Moment bounds for two spin-1 ions joined by two ligands at 105°

The cluster has eight orbitals and 12 electrons, with model parameters in eV:
- ions A and B: orbitals d₁ and d₂ at ε = −2.4; U = 4, J = 0.8
- ligands L and M: orbitals x and y at ε = −6; U = 4, J = 1.2
Each atom has Σ εᵢnᵢ + U Σ nᵢ↑nᵢ↓, plus Kanamori's (U − 5J/2)nᵢnⱼ − 2J Sᵢ·Sⱼ + J(c†ᵢ↑c†ᵢ↓cⱼ↓cⱼ↑ + h.c.) for each pair of its orbitals. The hopping −t Σσ (c†ᵢσ cⱼσ + h.c.) has t = 0.63 for A(d₁)–L(x) and A(d₁)–M(x); t = −0.63 for B(d₁)–L(x) and B(d₁)–M(x); t = 0.49 for A(d₁)–L(y), B(d₁)–L(y), A(d₁)–M(y) and B(d₁)–M(y).

E(S) is this finite model's lowest energy with total spin S, measured from −30.4 eV, the rounded minimum without hopping. Do high-degree operators on single atoms or bilinears between atoms give the better lower bound?

Bounds are rounded outwards (lower ones down, upper ones up). Gaps and percentages come from the printed numbers, and those marked ≤ are rounded up.

Writing n(s) for n electrons with spin s, the interacting atoms have these lowest energies at and near their fillings:
- A and B: 1(1/2) at −2.4; 2(0) at −1.6; 2(1) at −3.2; 3(1/2) at 0.8
- L and M: 2(0) at −9.2; 2(1) at −11.6; 3(1/2) at −12; 4(0) at −12

Without hopping, a lowest state has 2(1) on A, 4(0) on L, 4(0) on M and 2(1) on B, at −3.2 − 12 − 12 − 3.2. With it, numerical eigenvectors give E(0) ≤ −0.59353, E(1) ≤ −0.59244 and E(2) ≤ −0.59025. For certified lower bounds we minimize ⟨H⟩ over symmetric moments that make ⟨X†Y⟩ positive semidefinite for X and Y in one list for the whole cluster, in a state annihilated by Σnᵢ − 12, by the total Sᶻ − S and S⁺, and by operators that lead to an impossible sector. The list always has 1, c, c† and the bilinears within each atom.

One route adds the bilinears between atoms, which gives the D, Q and G conditions. The other makes each interacting atom's density matrix positive, and adds the spin-½ parts of its cubic operators c†cc and quintic ones c†c†ccc, with adjoints, in which just one orbital, a hopping one, appears an odd number of times. For example, with A's orbitals numbered in order, the commutator of c₁↑ with that atom's energy is −2.4c₁↑ + 4n₁↓c₁↑ + 1.6n₂↑c₁↑ + 2.4n₂↓c₁↑ − 0.8S⁻₂c₁↓ + 0.8c†₁↓c₂↓c₂↑. Spin dressing adds Sᶻc↑ + S⁻c↓, with an ion's spin and another atom's hopping electron.

constraints | moments for each S | seconds | E(0) ≥ | E(1) ≥ | E(2) ≥ | gap/|E(0)|
atomic density matrices | 111, 225, 225 | 0.4 | −0.767 | −0.714 | −0.59102 | 29%
those + cubic | 283, 569, 569 | 2.2 | −0.6240 | −0.6152 | −0.59026 | 5.1%
those + cubic + quintic | 679, 1361, 1361 | 18 | −0.6215 | −0.6143 | −0.59026 | 4.7%
DQG | 289, 696, 696 | 2.9 | −0.59368 | −0.59246 | −0.59026 | 0.025%
DQG + atomic density matrices | 299, 713, 713 | 8.6 | −0.59366 | −0.59246 | −0.59026 | 0.022%
both routes | 811, 1737, 1737 | 49 | −0.59359 | −0.59245 | −0.59026 | ≤0.02%
both + spin dressing | 998, 2137, 2137 | 87 | −0.59358 | −0.59245 | −0.59026 | ≤0.01%

For the singlet, which hopping takes down to −0.594 eV, DQG ends within 0.15 meV, while the atomic route leaves 27.97 meV. The trial states put the triplet 1.09 meV above the singlet, and the table proves at least 1.08 meV. These are some uncertified optimal moments for S = 0, each rounded on its own, where a hop is Σσ (c†c + h.c.).

mean of | first row | with cubic | DQG | last row | trial state, symmetrized
electrons in A(d₁) | 1.000 | 1.025 | 1.064 | 1.064 | 1.064
electrons in A(d₂) | 1.090 | 1.050 | 1.000 | 1.000 | 1.000
electrons in L(x) | 1.915 | 1.953 | 1.958 | 1.958 | 1.958
electrons in L(y) | 1.995 | 1.973 | 1.978 | 1.978 | 1.978
electrons in B(d₁) | 1.000 | 1.025 | 1.064 | 1.064 | 1.064
electrons in B(d₂) | 1.090 | 1.050 | 1.000 | 1.000 | 1.000
spin squared on A | 1.888 | 1.905 | 1.919 | 1.919 | 1.919
spin squared on B | 1.888 | 1.905 | 1.919 | 1.919 | 1.919
hop A(d₁)–L(x) | 0.557 | 0.311 | 0.288 | 0.287 | 0.287
hop A(d₁)–L(y) | 0.041 | 0.224 | 0.197 | 0.198 | 0.198
hop L(x)–B(d₁) | −0.557 | −0.311 | −0.288 | −0.287 | −0.287
hop L(y)–B(d₁) | 0.041 | 0.224 | 0.197 | 0.198 | 0.198
spin product of A and B | −1.820 | −1.850 | −1.873 | −1.873 | −1.873

Scaling every hopping changes the comparison as follows, leaving out S = 2 (within 1 meV throughout).

S | factor | E(S) ≤ | with cubic | gap | DQG | gap
0 | 0.25 | −0.039615 | −0.03977 | 0.39% | −0.039617 | ≤0.01%
0 | 0.5 | −0.15619 | −0.1585 | 1.5% | −0.15621 | ≤0.02%
0 | 2 | −2.0485 | −2.345 | 14% | −2.0506 | 0.10%
0 | 4 | −8.7692 | −8.878 | 1.2% | −8.7813 | 0.14%
1 | 0.25 | −0.039610 | −0.03973 | 0.30% | −0.039611 | ≤0.01%
1 | 0.5 | −0.15612 | −0.1579 | 1.1% | −0.15613 | ≤0.01%
1 | 2 | −2.03691 | −2.263 | 11% | −2.03699 | ≤0.01%
1 | 4 | −7.4781 | −7.714 | 3.2% | −7.4837 | 0.075%